Ground-state bootstrap of a Fermi–Pasta–Ulam–Tsingou chain with fixed ends

On the whole of ℝ², with ħ = 1, H = ½(p_x² + p_y²) + V and
  V = 0.5[x² + (y − x)² + y²] + [x³ + (y − x)³ − y³] + [x⁴ + (y − x)⁴ + y⁴].
Bound the ground energy E₀ on both sides.

Bounds, including derived ones, are rounded outwards (lower ones down, upper ones up). Widths, growth factors and percentages come from the printed numbers, and keep two significant digits.

Expanded, V = 2x⁴ − 4x³y + 6x²y² − 4xy³ + 2y⁴ + 3x²y − 3xy² + x² − xy + y². The ground state is invariant under (x, y) → (−y, −x). The partial derivatives of V are
  V_x = 8x³ − 12x²y + 12xy² − 4y³ + 6xy − 3y² + 2x − y
  V_y = −4x³ + 12x²y − 12xy² + 8y³ + 3x² − 6xy − x + 2y
Stationarity, ⟨[H, O]⟩ = 0, gives
  O = xp_x: ⟨p_x²⟩ = 8⟨x⁴⟩ − 12⟨x³y⟩ + 12⟨x²y²⟩ − 4⟨xy³⟩ + 6⟨x²y⟩ − 3⟨xy²⟩ + 2⟨x²⟩ − ⟨xy⟩
  O = p_x: 8⟨x³⟩ − 12⟨x²y⟩ + 12⟨xy²⟩ − 4⟨y³⟩ + 6⟨xy⟩ − 3⟨y²⟩ + 2⟨x⟩ − ⟨y⟩ = 0
So E₀ = ⟨ε⟩, with ε = 6x⁴ − 12x³y + 18x²y² − 12xy³ + 6y⁴ + 7.5x²y − 7.5xy² + 2x² − 2xy + 2y².

Every state has ⟨O†O⟩ ≥ 0, and the ground state also has ⟨O†[H, O]⟩ ≥ 0, as O cannot lower its energy. For O = ∂_x + W, with a polynomial W, these are ⟨P⟩ ≥ 0 and ⟨N⟩ ≥ 0, where
  P = xV_x + W² − W_x, N = ½V_xx − 2WV_x + 0.5|∇W|², and likewise in the other variables.

From below:
  O = ∂_x − 0.1 + 2.2x − 0.6y + 0.2x² + 0.6xy − 0.4y²: P₁ = 8.04x⁴ − 11.76x³y + 12.2x²y² − 4.48xy³ + 0.16y⁴ + 0.88x³ + 8.4x²y − 5.48xy² + 0.48y³ + 6.8x² − 3.76xy + 0.44y² − 0.84x − 0.48y − 2.19
  O = ∂_y + 0.1 − 0.6x + 2.2y + 0.4x² − 0.6xy − 0.2y²: P₂ = 0.16x⁴ − 4.48x³y + 12.2x²y² − 11.76xy³ + 8.04y⁴ − 0.48x³ + 5.48x²y − 8.4xy² − 0.88y³ + 0.44x² − 3.76xy + 6.8y² + 0.48x + 0.84y − 2.19
  ε − 0.5P₁ − 0.5P₂ = 1.9x⁴ − 3.88x³y + 5.8x²y² − 3.88xy³ + 1.9y⁴ − 0.2x³ + 0.56x²y − 0.56xy² + 0.2y³ − 1.62x² + 1.76xy − 1.62y² + 0.18x − 0.18y + 2.19
This equals 1.76 + vᵀGv, where the positive pivots of G's Gaussian elimination show that it is a sum of squares:
  v = (y², xy, x², y, x, 1), G = [1.9, −1.94, 1.7, 0.1, −0.18, −0.85; −1.94, 2.4, −1.94, −0.1, 0.1, 0.9; 1.7, −1.94, 1.9, 0.18, −0.1, −0.85; 0.1, −0.1, 0.18, 0.08, −0.02, −0.09; −0.18, 0.1, −0.1, −0.02, 0.08, 0.09; −0.85, 0.9, −0.85, −0.09, 0.09, 0.43], pivots ≈ 1.9, 0.42, 0.28, 0.045, 0.038, 0.013
Hence E₀ ≥ 1.76.

From above:
  O = ∂_x + 3.7x − 0.2y: N₃ = −59.2x⁴ + 92x³y − 93.6x²y² + 34.4xy³ − 1.6y⁴ − 44.4x²y + 24.6xy² − 1.2y³ − 2.8x² − 3.8xy + 5.6y² + 3y + 7.865
  O = ∂_y − 0.2x + 3.7y: N₄ = −1.6x⁴ + 34.4x³y − 93.6x²y² + 92xy³ − 59.2y⁴ + 1.2x³ − 24.6x²y + 44.4xy² + 5.6x² − 3.8xy − 2.8y² − 3x + 7.865
  −ε − 0.13N₃ − 0.13N₄ − 0.03V_x + 0.03V_y = 1.904x⁴ − 4.432x³y + 6.336x²y² − 4.432xy³ + 1.904y⁴ − 0.516x³ + 2.19x²y − 2.19xy² + 0.516y³ − 2.274x² + 2.628xy − 2.274y² + 0.3x − 0.3y − 2.0449
This equals −3.08 + vᵀGv:
  v = (y², xy, x², y, x, 1), G = [1.904, −2.216, 1.52, 0.258, −0.411, −1.27; −2.216, 3.296, −2.216, −0.684, 0.684, 1.5; 1.52, −2.216, 1.904, 0.411, −0.258, −1.27; 0.258, −0.684, 0.411, 0.266, −0.186, −0.15; −0.411, 0.684, −0.258, −0.186, 0.266, 0.15; −1.27, 1.5, −1.27, −0.15, 0.15, 1.0351], pivots ≈ 1.9, 0.72, 0.41, 0.023, 0.022, 0.030
Hence E₀ ≤ 3.08.

Give weight 1 to x and y and weight 2 to each momentum. Both conditions, for all O up to a total weight, and stationarity, for products of two such O, form a semidefinite program in the moments. Its least and greatest ⟨H⟩ bound E₀, and its duals are checked exactly. The width between the bounds is relative to the zero-point energy, E₀ − min V ≈ 2.15.

constraints | free moments | lower | upper | width | seconds
⟨V⟩ with position moments only | 8 | −0.0001 | none | — | 0.01
weight 2, without ⟨O†[H, O]⟩ ≥ 0 | 7 | 1.85 | none | — | 0.01
weight 2 (8 operators) | 9 | 1.85 | 2.81 | 0.45 | 0.02
weight 3 (16 operators) | 19 | 2.1450 | 2.183 | 0.018 | 0.04
weight 4 (30 operators) | 29 | 2.148676 | 2.14905 | 1.7×10⁻⁴ | 0.1
weight 5 (50 operators) | 47 | 2.14868911 | 2.14868953 | 2.0×10⁻⁷ | 0.6

Trial states give E₀ ≤ 2.30 (Hartree product) and E₀ ≤ 2.14868914 (44 oscillator states a variable). The bootstrap's upper bound passes the first at weight 3.

With constraints left out at weight 4, each bound's distance from the opposite end of the best interval, [2.14868911, 2.14868914], grows by the factor in brackets:

restriction | lower | upper
momenta appear in no product | 2.136 (×970) | 2.73 (×1600)
no O above weight 2 mixes variables | 2.134 (×1100) | 2.185 (×100)
⟨O†O⟩ only without momenta | 1.96 (×14000) | 2.227 (×220)
⟨O†[H, O]⟩ ≥ 0 only to weight 3, stationarity kept | 2.1458 (×220) | 2.182 (×92)
⟨O†O⟩ only to weight 3 | 2.1469 (×140) | 2.159 (×29)

The same constraints bound other means. The further columns are uncertified.

mean of | certified at weight 4 | a loose optimum at weight 2, without ⟨O†[H, O]⟩ ≥ 0 | Hartree product state
x | [0.01989, 0.02003] | 0.025 | 0.042
x² | [0.21266, 0.21284] | 0.25 | 0.18
xy | [0.06243, 0.06263] | 0.062 | −0.0018
x⁴ | [0.12801, 0.12812] | 0.10 | 0.091
p_x² | [1.31867, 1.31901] | 1.10 | 1.42

The covariance of x and y is in [0.06282, 0.06304], so they are correlated. The variance of x is at least 0.212, so the dipole sum rule makes its polarizability at least 4 × 0.212² ≥ 0.179. A Gaussian with variances 0.18 and 0.18, centred at (0.04, −0.04), gives E₀ ≤ 2.311, above the best upper bound by 7.5% of the zero-point energy.